A donor near a hard surface in a strong magnetic field

A unit charge sits at the origin, and the electron is kept to −1 < z by a hard wall, with no image forces. In effective atomic units the nonrelativistic electron has H = ½(p + A)² − 10 − 1/r, with A = 10(−y, x, 0), so B = 20, and the lowest Landau level is at 0. In the 3D continuum, enclose E, the second level with L_z = −2.

Bounds, including those on constants and percentages, are rounded outwards (lower ones down, upper ones up), as are the least and greatest depths. Gaps and percentages come from the printed numbers.

The Landau level n costs 20n. Let Vₙ(z) be the attraction's element between levels 0 and n. A unit charge at the origin has V₀ = √10·[(3 − 4ζ² + 4ζ⁴)g + 6ζ − 4ζ³]/8, with ζ = √10·|z| and g = √π exp(ζ²) erfc ζ. That peaks at (3/8)√(10π) ≤ 2.11, where (Vₙ/V₀)² = 1/12, 3/128 and 5/512 for n = 1, 2, 3, and falls as 1/|z| − 0.15/|z|³. On n ≥ 1, a computed matrix norm gives 1/r ≤ 0.53n√B, so the attraction uses at most 0.53/√20 ≤ 0.12 of those levels' cost. Completing the square on them puts E between the second levels of the 1D wells V₀ and
  W = V₀ + Y/0.88,  Y = Σ Vₙχₙ over all n ≥ 1.
Freezing z gives χₙ = Vₙ/(20n), and Schur's test allows the smoothed χₙ = (20n + ½p_z²)⁻¹Vₙ, taken on the whole line. The table's Y is summed from unrounded Vₙ.
z | axial attraction | V₀ | V₁ | V₂ | frozen Y | smoothed Y
0 | ∞ | 2.10 | 0.607 | 0.32 | 0.022 | 0.018
0.125 | 8.00 | 2.01 | 0.530 | 0.26 | 0.016 | 0.014
0.25 | 4.00 | 1.81 | 0.395 | 0.16 | 0.0086 | 0.0084
0.5 | 2.00 | 1.39 | 0.194 | 0.054 | 0.0020 | 0.0023
1 | 1.00 | 0.882 | 0.0541 | 0.0073 | 1.5e-4 | 1.8e-4
2.5 | 0.400 | 0.391 | 0.00506 | 1.6e-4 | 1.3e-6 | 1.3e-6
10 | 0.100 | 0.0999 | 8.61e-5 | 1.8e-7 | 3.7e-10 | 3.7e-10

The nodes of u″ = −q²u, q² = 2(depth + ε), count the levels below ε. Take ε = −0.242 with the frozen W's greatest depth in each step, and ε = −0.147 with V₀'s least. Start from u(−1) = 0, and carry q and u′/u unrounded.
z | greatest | q | final u′/u | least | q | final u′/u
−1 to −0.4 | 1.56 | 1.62 | 1.10 | 0.882 | 1.21 | 1.36
−0.4 to −0.2 | 1.91 | 1.83 | 0.328 | 1.54 | 1.67 | 0.610
−0.2 to 0.1 | 2.13 | 1.94 | −0.857 | 1.89 | 1.87 | −0.465
0.1 to 0.4 | 2.06 | 1.91 | −2.93 | 1.54 | 1.67 | −1.63
0.4 to 1.2 | 1.56 | 1.62 | 1.60 (after a node) | 0.759 | 1.11 | 3.74 (after a node)
1.2 to 1.6 | 0.762 | 1.02 | 0.690 | 0.59 | 0.941 | 1.31
1.6 to 2 | 0.593 | 0.838 | 0.309 | 0.481 | 0.817 | 0.669
2 to 2.4 | 0.484 | 0.696 | 0.0980 | 0.405 | 0.718 | 0.358
2.4 to 2.7 | 0.407 | 0.574 | −0.00189 | 0.362 | 0.656 | 0.205
2.7 to 3.2 | 0.364 | 0.494 | −0.127 | 0.307 | 0.566 | 0.0368
3.2 to 3.7 | 0.309 | 0.366 | −0.208 | 0.266 | 0.488 | −0.0831
3.7 to 4.2 | 0.268 | 0.228 | −0.261 | 0.235 | 0.420 | −0.180
4.2 to 5.1 | 0.237 | 0.100i | −0.329 | 0.194 | 0.307 | −0.320
5.1 to 6.4 | 0.196 | 0.303i | −0.363 | 0.155 | 0.126 | −0.588
Beyond 6.4 the depths 0.157 and 0 add a node if u′/u < −0.412 and −0.542. With 1 and 2 nodes, −0.242 ≤ E ≤ −0.147.

With fine steps, and χ₁ to χ_N smoothed and used in the trial f(z)(|0⟩ + Σχₙ|n⟩):
N | lower | upper | gap/binding | seconds
0 | −0.19678 | −0.19607 | 0.36% | 0.2
1 | −0.19672 | −0.19651 | 0.11% | 0.2
3 | −0.19671 | −0.19657 | 0.071% | 0.2
10 | −0.19671 | −0.19658 | 0.066% | 0.2
40 | −0.19671 | −0.19658 | 0.066% | 0.2
Relative gaps use the electron's binding energy at the best upper bound, 0.19658. The adiabatic approximation, which keeps V₀ alone, has its level between −0.19610 and −0.19607. So the fine steps account for a gap of at most 0.016%, and that approximation misses between 0.24% and 0.33% of the binding.

The adiabatic state has ⟨V₀⟩ ≈ 0.383, ⟨z⟩ ≈ 3.7 and √⟨z²⟩ ≈ 4.09 (uncertified), and rms distance from the axis √(6/20) ≈ 0.548.

Varying L_z:
L_z | lower | upper
0 | −0.2681 | −0.2661
−1 | −0.22049 | −0.22019
−2 | −0.19671 | −0.19658
−3 | −0.181406 | −0.181337
−4 | −0.170399 | −0.170350
−5 | −0.161942 | −0.161904